Two-photon Rabi model: lowest level of a sector

A doublet (σz = ±1, σ₊ = σ₋† = |↑⟩⟨↓|) couples to an untruncated oscillator a. In units of a's quantum,
H = a†a + 0.1σz + 0.4(a² + a†²)(σ₊ + σ₋).
Enclose the lowest energy E among the states that H connects to |0,↓⟩ (no quanta).

Bounds are rounded outwards (lower ones down, upper ones up). Gaps, misses and percentage errors come from the printed numbers.

a²σ₊ annihilates |0,↓⟩, and a†²σ₊ and a†²σ₋ alternately generate |0,↓⟩, |2,↑⟩, |4,↓⟩, |6,↑⟩, |8,↓⟩, …. In this chain d(n) = ⟨n|H|n⟩ and β(n) = ⟨n−1|H|n⟩², counting sites from 0.
|4j,↓⟩: d(2j) = 4j − 0.1, β(2j) = 0.16(4j)(4j−1).
|4j+2,↑⟩: d(2j+1) = (4j+2) + 0.1 = 4j + 2.1, β(2j+1) = 0.16(4j+2)(4j+1).
Thus d = −0.1, 2.1, 3.9, 6.1, 7.9, 10.1, 11.9, 14.1, … and β = 0, 0.32, 1.92, 4.8, 8.96, 14.4, 21.12, 29.12, ….

For any weight q > 0, a link can lower the energy by at most qψ(n)² + (β/q)ψ(n−1)², by a completed square. So H ≥ diag R, with R(n) = d(n) − q(n) − β(n+1)/q(n+1) and q(0) = 0. The weights q(2j) = 0.8(4j) and q(2j+1) = 0.8(4j+2) give
R(2j) = 4j − 0.1 − 0.8(4j) − 0.2(4j+1) = −0.3,
R(2j+1) = 4j + 2.1 − 0.8(4j+2) − 0.2(4j+3) = −0.1.
So R = −0.3, −0.1, −0.3, −0.1, −0.3, … and E ≥ R(0) = −0.3.

Now keep sites 0 to 6 exact. For the tail, q(2j) = 0.64(4j) and q(2j+1) = 0.64(4j+2) give
R(2j) = 4j − 0.1 − 0.64(4j) − 0.25(4j+1) = 0.44j − 0.35,
R(2j+1) = 4j + 2.1 − 0.64(4j+2) − 0.25(4j+3) = 0.44j + 0.07.
Beyond site 6, R(n) ≥ R(7) = 1.39 ≥ x = −0.2797, so there the pivots of H − x, eliminated inwards by p(n) = d(n) − x − β(n+1)/p(n+1), are at least q(n). From q(7) = 8.96, rounding down:
p(6): 12.1797 − 29.12/8.96 → 8.9297
p(5): 10.3797 − 21.12/8.9297 → 8.0145
p(4): 8.1797 − 14.4/8.0145 → 6.3829
p(3): 6.3797 − 8.96/6.3829 → 4.9759
p(2): 4.1797 − 4.8/4.9759 → 3.215
p(1): 2.3797 − 1.92/3.215 → 1.7824
p(0): 0.1797 − 0.32/1.7824 → 0.0001
All are positive, so E ≥ −0.2797. The state ψ = (200, −63, 27, −12, 5, −2, 1) has Σψ² = 44872 and Σdψ² = −4000 + 8334.9 + 2843.1 + 878.4 + 197.5 + 40.4 + 11.9 = 8306.2, and the links subtract 2(12600√0.32 + 1701√1.92 + 324√4.8 + 60√8.96 + 10√14.4 + 2√21.12) ≥ 20842.3, so ⟨H⟩ ≤ (8306.2 − 20842.3)/44872 ≤ −0.2793.

The coupling lowers the level by S = d(0) − E ≈ 0.180. Each row is a separate certificate, whose pivots keep more digits than the worked ones.
last site kept | lower (pivots) | upper (chain cut there) | gap/S | time
1 | −0.295 | −0.236 | 0.33 | 5 ms
2 | −0.285 | −0.267 | 0.10 | 4 ms
4 | −0.2799 | −0.2786 | 0.0072 | 3 ms
7 | −0.279522 | −0.279498 | 1.3e-4 | 3 ms
9 | −0.2795159 | −0.2795142 | 9.4e-6 | 4 ms
12 | −0.279515378 | −0.279515349 | 1.6e-7 | 6 ms

The bound −0.3 misses by 11% of S, of which 90.8% is ⟨R⟩ − R(0) and 9.2% the dropped squares. Uncertified, ⟨a†a⟩ ≈ 0.273 and ⟨σz⟩ ≈ −0.814.

Second-order perturbation theory about site 0 gives −0.1 − 0.32/2.2 ≈ −0.2455, which is too high by 19% of S. Fourth order adds (0.32/2.2²)(0.32/2.2 − 1.92/4) ≈ −0.0221, and the sum, −0.2676, is too high by 6.6% of S. Without the odd links (rotating-wave approximation) the lowest level is the unpaired |0,↓⟩, at −0.1, which is too high by 100% of S.